He₂³⁺ at a bond length of 1.5, lowest σu state: bounding the mean distance from a nucleus from both sides by a moment bootstrap

An electron moves around two fixed nuclei on the z axis: A, of charge 2, at z = −0.75, and B, of charge 2, at z = 0.75. Its distances are a from A and b from B. E is the lowest level with angular momentum 0 about the z axis that is odd in z. In atomic units, without the constant Coulomb energy between A and B,
  H = −∇²/2 + V, with V = −2/a − 2/b.
Take it as known from a trial state that E ≤ −2.80567. The trial state's other means are not bounds, however. The task is to bound the mean distance from a nucleus in the exact state, without a basis set.

The configurations are |a − b| ≤ 1.5 ≤ a + b. Let c = (a² + b² − 2.25)/(2ab), the cosine of the angle between the directions to A and B. Also z = (a² − b²)/3. The lowest state is unique and has no nodes beyond those that its symmetry forces, so it is χ times a function of a and b that is symmetric in a and b, where χ = z. As ∇²χ = 0, ∇²(χf) = χΔf, where Δf = ∇²f + 2∇χ·∇f/χ. Then
  |∇a|² = 1, |∇b|² = 1, ∇a·∇b = c, Δa = 3/(2az) + 4/a, Δb = 4/b − 3/(2bz).
The quantity to bound is the mean of O = a/2 + b/2. In the trial state, which comes from a large variational calculation, this mean is about 1.21 (computed).

Let ψ be the lowest state, ⟨X⟩ the mean of X with weight |ψ|², and g = ∇ ln(ψ/χ). For any function f, ⟨f(H − E)⟩ = 0, which after integrating by parts reads
  ⟨f|g|²/2 + f(V − E) − Δf/4⟩ = 0.
For any vector field Y, integrating by parts gives
  ⟨Y·g + div Y/2⟩ = 0,
where div includes the weight |χ|², so that div(h∇v) = ∇h·∇v + hΔv. Here Y and ∇f must stay bounded near the charges, have no jumps, and grow at most like a power, so that no boundary term is left. The bootstrap keeps a few of these identities, forgets that they come from a wave function, and allows any probability distribution of the configuration and of g that satisfies them. The bound is the most extreme mean of any allowed distribution. An identity that this distribution already satisfies can't improve it alone. One that it violates may not either, if other distributions tie with it. To prove a bound, add the identities with multipliers, so that f and Y become sums. Completing the square in g gives
  ⟨f(V − E) − Δf/4 + div Y/2 − |Y|²/(2f)⟩ ≤ 0, provided that f ≥ 0.
As f ≥ 0, this stays true with E raised to −2.80567. Call the function in these brackets U. Then if O + U ≥ C everywhere, ⟨O⟩ ≥ C, and if O − U ≤ C everywhere, ⟨O⟩ ≤ C. “Proved” means that this was verified rigorously for all configurations by Bernstein subdivision. Proved bounds are rounded outwards. Limits are for ε → 0⁺, and a vanishing probability can still add to a mean that is large there. The distributions are rounded, so they meet even the kept identities only to within about 3% of their terms.

Each round scans a list of 16 simple identities for single additions, taking each f with its matching Y. It also looks for groups, by adding all the identities up to some degree and, if they gain, dropping the least useful in turn. It sets aside additions that gain too little, are numerically doubtful, or would bring more than 6 new identities or 14 in all. Of the rest it keeps the one with the largest estimate of ln(old gap/new gap)/(n + 1), even if another has a better bound. Here n is the number of identities added, and the gap is to the trial state's mean of O. Any other additions shown are picked afterwards, and only if their bounds are worse and don't nearly tie. The tests on the distributions also come afterwards, and play no part in the choice.

First the lower bound. Start with (1) and (2):
  (1) f = 1: ⟨|g|²⟩/2 − 2⟨1/a⟩ − 2⟨1/b⟩ − E = 0.
  (2) Y = ∇a + ∇b: ⟨∇a·g⟩ + ⟨∇b·g⟩ + 3⟨1/(az)⟩/4 − 3⟨1/(bz)⟩/4 + 2⟨1/a⟩ + 2⟨1/b⟩ = 0.
With f = 0.03 and Y = 0.08∇a + 0.08∇b, ⟨O⟩ ≥ 0.88 is proved.

Round 1. Some of the candidate identities:
  (3) f = a + b: ⟨(a + b)|g|²⟩/2 − 3⟨1/(az)⟩/8 + 3⟨1/(bz)⟩/8 − ⟨1/a⟩ − ⟨1/b⟩ − 4 − 2⟨a/b⟩ − 2⟨b/a⟩ − E⟨a + b⟩ = 0.
  (4) Y = a∇b + b∇a: ⟨b∇a·g⟩ + ⟨a∇b·g⟩ − 3⟨a/(bz)⟩/4 + 3⟨b/(az)⟩/4 + 2⟨a/b⟩ + 2⟨b/a⟩ + ⟨c⟩ = 0.
  (5) Y = a∇a + b∇b: ⟨a∇a·g⟩ + ⟨b∇b·g⟩ + 5 = 0.
  (6) f = a² + b²: ⟨(a² + b²)|g|²⟩/2 − 5 − 2⟨a²/b⟩ − 2⟨a⟩ − 2⟨b²/a⟩ − 2⟨b⟩ − E⟨a² + b²⟩ = 0.
  (7) Y = a²∇a + b²∇b: ⟨a²∇a·g⟩ + ⟨b²∇b·g⟩ + 3⟨a/z⟩/4 − 3⟨b/z⟩/4 + 3⟨a⟩ + 3⟨b⟩ = 0.
  (8) Y = a²∇b + b²∇a: ⟨b²∇a·g⟩ + ⟨a²∇b·g⟩ − 3⟨a²/(bz)⟩/4 + 3⟨b²/(az)⟩/4 + 2⟨a²/b⟩ + 2⟨b²/a⟩ + ⟨ac⟩ + ⟨bc⟩ = 0.
Adding identities to those kept so far would give (computed):
  (3), (4) and (5): ⟨O⟩ ≥ 1.03
  (6), (7) and (8): ⟨O⟩ ≥ 1.09
Keep (6), (7) and (8). Leaving one of them out would give, for example (computed):
  (6) and (7) alone: ⟨O⟩ ≥ 0.91
  (6) and (8) alone: ⟨O⟩ ≥ 1.05
With f = 0.406 and Y = (0.7 − 0.05a² + 0.05b²)∇a + (0.7 + 0.05a² − 0.05b²)∇b, ⟨O⟩ ≥ 1.082 is proved.
One more round was tried, but did not end in a better proved bound.

Now the upper bound. Start with (1) and (2).
No bound is found with these alone, so the search first adds (3) and (4).
With f = −0.039 + 0.257a + 0.257b and Y = (0.4 + 0.3b)∇a + (0.4 + 0.3a)∇b, ⟨O⟩ ≤ 1.279 is proved.
The allowed distribution with the largest ⟨O⟩ is about this one (computed), which no wave function has:
  probability 0.71 at a = 2.23, b = 0.73 (on the axis, on the side of B), with g = −0.858∇a − 1.48∇b
  probability 0.29 at a = 1.3, b = 0.28 (on the side of B), with g = −1.32∇a − 2.15∇b

Round 1. Some of the candidate identities, tested on this distribution with E = −2.80567:
  (9) f = a²b + ab²: ⟨(a²b + ab²)|g|²⟩/2 + 3⟨a²/(bz)⟩/8 + 3⟨a/z⟩/4 − 3⟨b²/(az)⟩/8 − 3⟨b/z⟩/4 − ⟨a²/b⟩ − 5⟨a⟩/2 − ⟨b²/a⟩ − 5⟨b⟩/2 − 2⟨a²⟩ − 4⟨ab⟩ − ⟨ac⟩ − 2⟨b²⟩ − ⟨bc⟩ − E⟨a²b + ab²⟩ = 0.
    Here the left side is 9.6 + 2.4 + 1.3 − 0.06 − 0.4 − 6.6 − 4.9 − 0.2 − 1.5 − 8.0 − 5.0 − 1.3 − 0.8 − 0.5 + 10.1 ≈ −5.9.
  (10) Y = a²b∇b + ab²∇a: ⟨ab²∇a·g⟩ + ⟨a²b∇b·g⟩ − 3⟨a²/z⟩/4 + 3⟨b²/z⟩/4 + 5⟨a²⟩/2 + 5⟨b²⟩/2 + 2⟨abc⟩ = 0.
    Here the left side is −2.0 − 6.2 − 2.5 + 0.2 + 10.1 + 1.0 + 2.2 ≈ 2.8.
  (11) Y = a²b∇a + ab²∇b: ⟨a²b∇a·g⟩ + ⟨ab²∇b·g⟩ + 6⟨ab⟩ + ⟨a²c⟩/2 + ⟨b²c⟩/2 = 0.
    Here the left side is −6.01 − 2.01 + 7.57 + 1.60 + 0.18 ≈ 1.33.
  (6) as above.
    Here the left side is 11.4 − 5.0 − 13.2 − 3.9 − 0.4 − 1.2 + 12.4 ≈ 0.1.
  (8) as above.
    Here the left side is −0.9 − 8.9 − 4.9 + 0.1 + 13.2 + 0.4 + 1.3 + 0.5 ≈ 0.8.
  (7) as above.
    Here the left side is −8.20 − 0.91 + 1.33 − 0.38 + 5.88 + 1.80 ≈ −0.48.
  (5) as above.
    Here the left side is −3.66 − 1.32 + 5.00 ≈ 0.02.
  (12) f = ab: ⟨ab|g|²⟩/2 + 3⟨a/(bz)⟩/8 − 3⟨b/(az)⟩/8 − ⟨a/b⟩ − ⟨b/a⟩ − 2⟨a⟩ − 2⟨b⟩ − ⟨c⟩/2 − E⟨ab⟩ = 0.
    Here the left side is 3.30 + 1.49 − 0.10 − 3.52 − 0.29 − 3.92 − 1.20 − 0.26 + 3.54 ≈ −0.96.
  (13) Y = ab∇a + ab∇b: ⟨ab∇a·g⟩ + ⟨ab∇b·g⟩ − 3⟨a/z⟩/4 + 3⟨b/z⟩/4 + ⟨a(5 + c)⟩/2 + ⟨b(5 + c)⟩/2 = 0.
    Here the left side is −2.69 − 2.84 − 1.33 + 0.38 + 5.57 + 1.73 ≈ 0.82.
Adding identities to those kept so far would give (computed):
  (9), (10) and (11): ⟨O⟩ ≤ 1.249
  (6), (7) and (8): ⟨O⟩ ≤ 1.241
  (5): ⟨O⟩ ≤ 1.273
  (12) and (13): no gain (meaning under about 1% of what is left to gain)
Keep (6), (7) and (8). Leaving one of them out would give, for example (computed):
  (6) and (8) alone: ⟨O⟩ ≤ 1.254
  (6) and (7) alone: ⟨O⟩ ≤ 1.273
With f = −0.0091 + 0.177a + 0.177b + 0.0444a² + 0.0444b² and Y = (0.36 + 0.19b + 0.035a² + 0.07b²)∇a + (0.36 + 0.19a + 0.07a² + 0.035b²)∇b, ⟨O⟩ ≤ 1.242 is proved.
The allowed distribution with the largest ⟨O⟩ is about this one (computed), which no wave function has:
  probability 0.484 at a = 2.22, b = 0.72 (on the axis, on the side of B), with g = −0.937∇a − 1.52∇b
  probability 0.42 at a = 1.34, b = 0.84 (on the side of B), with g = −1.3∇a − 1.57∇b
  probability 0.096 at a = 1.39, b = 0.11 (between A and B, on the side of B), with g = −1.31∇a − 2.22∇b
  probability 0.093ε² at a = 1/ε + 1.5, b = 1/ε (far away, on the axis, on the side of B), with g = −1.18∇a − 1.18∇b

Round 2. Some of the candidate identities, tested on this distribution with E = −2.80567:
  (5) as above.
    Here the left side is −3.35 − 1.47 + 5.00 ≈ 0.18.
  (12) as above.
    Here the left side is 3.69 + 1.78 − 0.32 − 3.38 − 0.43 − 3.54 − 1.42 − 0.22 + 3.80 ≈ −0.04.
  (13) as above.
    Here the left side is −2.80 − 2.94 − 1.87 + 0.92 + 4.93 + 1.97 ≈ 0.21.
  (14) f = a³ + b³: ⟨(a³ + b³)|g|²⟩/2 − 9⟨a/z⟩/8 + 9⟨b/z⟩/8 − 9⟨a⟩/2 − 9⟨b⟩/2 − 2⟨a³/b⟩ − 2⟨a²⟩ − 2⟨b³/a⟩ − 2⟨b²⟩ − E⟨a³ + b³⟩ = 0.
    Here the left side tends to +∞.
  (15) Y = a³∇a + b³∇b: ⟨a³∇a·g⟩ + ⟨b³∇b·g⟩ + 3⟨a²/z⟩/4 − 3⟨b²/z⟩/4 + 7⟨a²⟩/2 + 7⟨b²⟩/2 = 0.
    Here the left side tends to −∞.
  (16) Y = a³∇b + b³∇a: ⟨b³∇a·g⟩ + ⟨a³∇b·g⟩ − 3⟨a³/(bz)⟩/4 + 3⟨b³/(az)⟩/4 + 2⟨a³/b⟩ + 2⟨b³/a⟩ + 3⟨a²c⟩/2 + 3⟨b²c⟩/2 = 0.
    Here the left side tends to −∞.
Adding identities to those kept so far would give (computed):
  (5): ⟨O⟩ ≤ 1.2303
  (12) and (13): ⟨O⟩ ≤ 1.2287
  (13): ⟨O⟩ ≤ 1.2344
  (14), (15) and (16): ⟨O⟩ ≤ 1.2220
Keep (14), (15) and (16). Leaving one of them out would give, for example (computed):
  (14) and (15) alone: ⟨O⟩ ≤ 1.2242
  (14) and (16) alone: ⟨O⟩ ≤ 1.2224
With f = −0.0358 + 0.1843a + 0.1843b + 0.0579a² + 0.0579b² + 0.006a³ + 0.006b³ and Y = (0.3295 + 0.206b + 0.105a² + 0.075b² − 0.01a³ + 0.02b³)∇a + (0.3295 + 0.206a + 0.075a² + 0.105b² + 0.02a³ − 0.01b³)∇b, ⟨O⟩ ≤ 1.2222 is proved.

Round 3. Adding identities to those kept so far would give (computed):
  (12) and (13): ⟨O⟩ ≤ 1.2212
  (9), (10) and (11): ⟨O⟩ ≤ 1.2188
  (5): no gain
Keep (9), (10) and (11). Leaving one of them out would give, for example (computed):
  (9) and (11) alone: ⟨O⟩ ≤ 1.2219
  (9) and (10) alone: ⟨O⟩ ≤ 1.2190
With f = −0.0015 + 0.2065a + 0.2065b + 0.008a² + 0.008b² + 0.011a³ + 0.02a²b + 0.02ab² + 0.011b³ and Y = (0.3688 + 0.19b + 0.052a² + 0.069b² − 0.0009a³ + 0.005a²b + 0.05ab² + 0.013b³)∇a + (0.3688 + 0.19a + 0.069a² + 0.052b² + 0.013a³ + 0.05a²b + 0.005ab² − 0.0009b³)∇b, ⟨O⟩ ≤ 1.2191 is proved.
The allowed distribution with the largest ⟨O⟩ is about this one (computed), which no wave function has:
  probability 0.338 at a = 1.69, b = 0.73 (on the side of B), with g = −1.17∇a − 1.69∇b
  probability 0.3 at a = 1.39, b = 0.32 (on the side of B), with g = −1.32∇a − 2.03∇b
  probability 0.16 at a = 2.25, b = 0.96 (on the side of B), with g = −1.02∇a − 1.62∇b
  probability 0.12 at a = 2.32, b = 0.82 (on the axis, on the side of B), with g = −0.988∇a − 1.68∇b
  probability 0.062 at a = 1.6, b = 0.1 (on the axis, on the side of B), with g = −1.24∇a − 2.18∇b
  probability 0.02 at a = 3, b = 2.5 (on the side of B), with g = −1.17∇a − 1.35∇b

Round 4. Some of the candidate identities, tested on this distribution with E = −2.80567:
  (12) as above.
    Here the left side is 4.01 + 1.81 − 0.15 − 3.82 − 0.35 − 3.57 − 1.30 − 0.21 + 3.60 ≈ 0.02.
  (13) as above.
    Here the left side is −2.75 − 3.02 − 1.53 + 0.53 + 4.92 + 1.81 ≈ −0.04.
  (5) as above.
    Here the left side is −3.55 − 1.50 + 5.00 ≈ −0.05.
Adding identities to those kept so far would give (computed):
  (12) and (13): ⟨O⟩ ≤ 1.2168
  (13): ⟨O⟩ ≤ 1.2181
  (5): ⟨O⟩ ≤ 1.2163
Keep (5). With f = −0.03863 + 0.0339a + 0.0339b + 0.0516a² + 0.0516b² + 0.009a³ + 0.0297a²b + 0.0297ab² + 0.009b³ and Y = (0.0947 − 0.15a + 0.045b + 0.186a² + 0.042b² − 0.025a³ + 0.02a²b + 0.057ab² + 0.033b³)∇a + (0.0947 + 0.045a − 0.15b + 0.042a² + 0.186b² + 0.033a³ + 0.057a²b + 0.02ab² − 0.025b³)∇b, ⟨O⟩ ≤ 1.21637 is proved.

Together, 1.082 ≤ ⟨O⟩ ≤ 1.21637.